Is there a gap in a qutrit chain with the moves 01 ↔ 02, 10 ↔ 20 and 11 ↔ 12?

Each site of an infinite chain has the states |0⟩, |1⟩, |2⟩, and H = Σhᵢ, where hᵢ acts on 2 consecutive sites as P₁ + P₂ + P₃ + 2P₄, with orthogonal projectors on
P₁: 2|01⟩ − 3|02⟩
P₂: |10⟩ − 3|20⟩
P₃: 3|11⟩ − |12⟩
P₄: |21⟩
Bound Δ, the infimum of the positive spectrum over all finite defects and domain walls between zero-energy states.

All bounds are rounded outwards (lower ones down, upper ones up). The percentage width comes from the printed bounds, as does the percentage after “at least”, which is rounded down.

The moves conserve the count N(1) + N(2). Up to period 3, the repeating patterns on which no term acts are 0 and 2.

Upper bounds. H maps a finite defect in such patterns only to other shapes and positions of it, and any positive level among these is at least Δ. A search of hundreds of defects for low levels gave these examples:
- …222 11 000… and …222 12 000… form a closed class, which stays in place. On it 5H = [[15,−3], [−3,15]]. Here the lowest level is 12/5.
- …222 000… and …222 1 000… form a closed class, which stays in place. On it 10H = [[9,−3], [−3,21]]. Here the lowest level is (15 − 3√5)/10 ≤ 0.8292.
- …000 1 000… and …000 2 000… form a closed class, which stays in place. On it 130H = [[53,−99], [−99,207]]. Here the lowest level is (130 − 11√130)/130 ≤ 0.03524.
- …000 222… reaches more than 1000 shapes. Keeping 3, 10, 40, 200, 1000 of them, always adding the narrowest neighbour (widths up to 2, 4, 6, 8, 10), and minimizing ⟨H²⟩/⟨H⟩, which ignores zero modes, gives Δ ≤ 0.434, 0.01620, 0.0158159, 0.0158159, 0.0158159.

On 3 sites, h₁+h₂ splits the strings on which it acts into connected classes:
001 002 (and 1 more with this spectrum): [[4,−6], [−6,9]]/13, eigenvalues 0, 1
010 020: [[53,−99], [−99,207]]/130, characteristic polynomial 130x² − 260x + 9, eigenvalues 0.0352, 1.96
011 012 021 022: [[157,−39,−60,0], [−39,53,0,−60], [−60,0,350,0], [0,−60,0,90]]/130, characteristic polynomial 845x⁴ − 4225x³ + 6175x² − 2795x + 36, eigenvalues 0.0133, 0.907, 1.25, 2.83
101 102 201 202: [[53,−60,−39,0], [−60,103,0,−39], [−39,0,157,−60], [0,−39,−60,207]]/130, eigenvalues 0, 1 (×2), 2
110 120: [[5,−3], [−3,5]]/5, eigenvalues 2/5, 8/5
111 112 121 122: [[18,−3,−3,0], [−3,10,0,−3], [−3,0,21,0], [0,−3,0,1]]/10, characteristic polynomial 500x⁴ − 2500x³ + 3950x² − 1950x + 9, eigenvalues 0.00466, 0.980, 1.71, 2.31
210 220: [[21,−3], [−3,9]]/10, characteristic polynomial 5x² − 15x + 9, eigenvalues (15 − 3√5)/10, (15 + 3√5)/10
211 212: [[29,−3], [−3,21]]/10, eigenvalues 2, 3
221: 2

Lower bounds. Let εₘ be the least nonzero level of m consecutive terms with open ends. Terms more than 1 apart commute, so their products are ≥ 0, and ‖h‖ ≤ 2. Squaring the block and adding its translates, as Knabe did, then gives Δ ≥ (mεₘ − 2)/(m − 1), which no length below makes positive. More flexibly, a semidefinite program makes Σᵢⱼhᵢhⱼ/(m − |i − j|) − γΣhᵢ/m + Y⊗1 − 1⊗Y ≥ 0 on the block, where Y acts on the excited states of m − 1 terms, within each class of strings that they connect. Over all translates Y cancels and only distant products are missing, so H² ≥ γH and Δ ≥ γ.
m | largest matrix | εₘ ≥ | in the class of | unknowns in Y | γ | seconds
2 | 4 | 0.00465 | 111 | 4 | fails (≈ −0.96) | 0.03
3 | 8 | 0.00483 | 1111 | 41 | 0.0147 | 0.1
4 | 16 | 0.00483 | 11111 | 218 | 0.015804 | 0.3
5 | 32 | 0.00483 | 111111 | 1049 | 0.0158157 | 1
6 | 64 | 0.00483 | 1111111 | – | not run | 0.3
7 | 128 | 0.00483 | 11111111 | – | not run | 0.9

What mattered at m = 5. Each version of that inequality is limited by a worst block state (uncertified), whose products at distance 0, 1, … add up to about the best γ, in units of its energy. With Y = 0 it has ≈0, ≈0, ≈0, 59, 41% of its energy on successive terms (averaged over degenerate states), whereas Y forces equal shares.
version | % of its energy in the leading parts of h | products by distance | γ
Y = 0 | P₁: 60, P₄: 24, P₃: 16 | 1.243, −1.533, ≈0, ≈0, ≈0 | none
no products beyond distance 1 | P₁: 49, P₃: 35, P₄: 16 | 1.164, −1.196 | none
full | P₁: 48, P₃: 36, P₄: 16 | 1.1644, −1.1891, 0.0396, 0.0009, ≈0 | 0.0158157

So 0.0158157 ≤ Δ ≤ 0.0158159, a width of 0.0013% of the upper bound. The level ε₇ ≤ 0.00484, with 47, 51, 2, ≈0, ≈0, ≈0, ≈0% of its energy on successive terms, lies at least 69% below Δ: the ends put it inside the bulk gap.